Frustrating spins 1/2 on a doubly bridged pair of triangles

All 6 sites have spin s = 1/2. H = Σ J Sᵢ·Sⱼ over 8 bonds:
J = 4 on 1–2, 1–3, 4–6, 5–6
J = −1 on 2–5, 3–4
J = x on 2–3, 4–5
As x rises from 0, bound the first point x* at which the ground state's total spin changes.

Bounds are rounded outwards (lower ones down, upper ones up), and the intercepts and slopes of the states' lines are rounded up. Percentages come from the printed bounds.

Write H = A + xB. For x ≤ 0, Lieb–Mattis applies to the sublattices {1,6} and {2,3,4,5}, of spins 2×1/2 = 1 and 4×1/2 = 2, so S = 1. Let E be the lowest energy with S = 1, and F that of the other 3 sectors. Certified diagonalization (<0.1 s) gives, at x = 0:
S | multiplets | energy ≥ | slope ⟨B⟩ ≤
0 | 5 | −7.371 | 0.492
1 | 9 | −8.257 | 0.500
2 | 5 | −2.501 | 0.501
3 | 1 | 3.499 | 0.501

Split B into solvable pieces:
  S₂·S₃ ≥ −(1/2)×(1/2 + 1) = −0.75; likewise S₄·S₅
So B ≥ −2×0.75 = −1.5. By Weyl, F ≥ −7.371 − 1.5x while E's state at x = 0 gives E ≤ −8.256 + 0.5x, so x* ≥ 0.885/2 ≥ 0.442.

E and F are concave, so they lie above their chords and below their states' lines ⟨A⟩ + x⟨B⟩. The spin holds while one of E's lines is under F's chords, and has changed once one of F's lines is under E's chords. A coarse scan first finds the spin changed at x = 5, so start there.
x = 5: E ≥ −7.579 with line −0.198 − 1.476x, and F ≥ −7.62 (S = 0) with line −0.437 − 1.436x.
  −8.256 + 0.5x minus F's chord is −0.885 at 0 and 1.864 at 5, so x* ≥ 5×0.885/2.749 ≥ 1.60.
  −0.437 − 1.436x minus E's chord is 7.82 at 0 and −0.038 at 5, so x* ≤ 5×7.82/7.858 ≤ 4.98.
x = 3: E ≥ −6.762 with line −8.24 + 0.493x, and F ≥ −6.001 (S = 0) with line −4.499 − 0.499x.
  [0, 3] is safe: at worst, at 3, −6.761 < −6.001.
  −8.24 + 0.493x minus F's chord is −0.76 at 3 and 1.845 at 5, so x* ≥ 3 + 2×0.76/2.605 ≥ 3.58.
  −0.437 − 1.436x minus E's chord is 2.017 at 3 and −0.038 at 5, so x* ≤ 3 + 2×2.017/2.055 ≤ 4.97.
x = 4: E ≥ −6.326 with line −6.505 + 0.046x, and F ≥ −6.501 (S = 0) with line −4.499 − 0.499x.
  −8.24 + 0.493x minus F's chord is −0.76 at 3 and 0.233 at 4, so x* ≥ 3 + 1×0.76/0.993 ≥ 3.765.
  −4.499 − 0.499x minus E's chord is 0.766 at 3 and −0.169 at 4, so x* ≤ 3 + 1×0.766/0.935 ≤ 3.820.
x = 3.8: E ≥ −6.383 with line −7.935 + 0.409x, and F ≥ −6.401 (S = 0) with line −4.499 − 0.499x.
  −7.935 + 0.409x minus F's chord is −0.707 at 3 and 0.0202 at 3.8, so x* ≥ 3 + 0.8×0.707/0.7272 ≥ 3.7777.
  −4.499 − 0.499x minus E's chord is 0.766 at 3 and −0.0122 at 3.8, so x* ≤ 3 + 0.8×0.766/0.7782 ≤ 3.7875.

So 3.7777 ≤ x* ≤ 3.7875. The width is 0.26% of the lower end, and Weyl's bound reached 12% of that end. Classical spins start to cant near 2.00. Further diagonalization finds a ground state with S = 0 at x = 3.8, 5 and 10.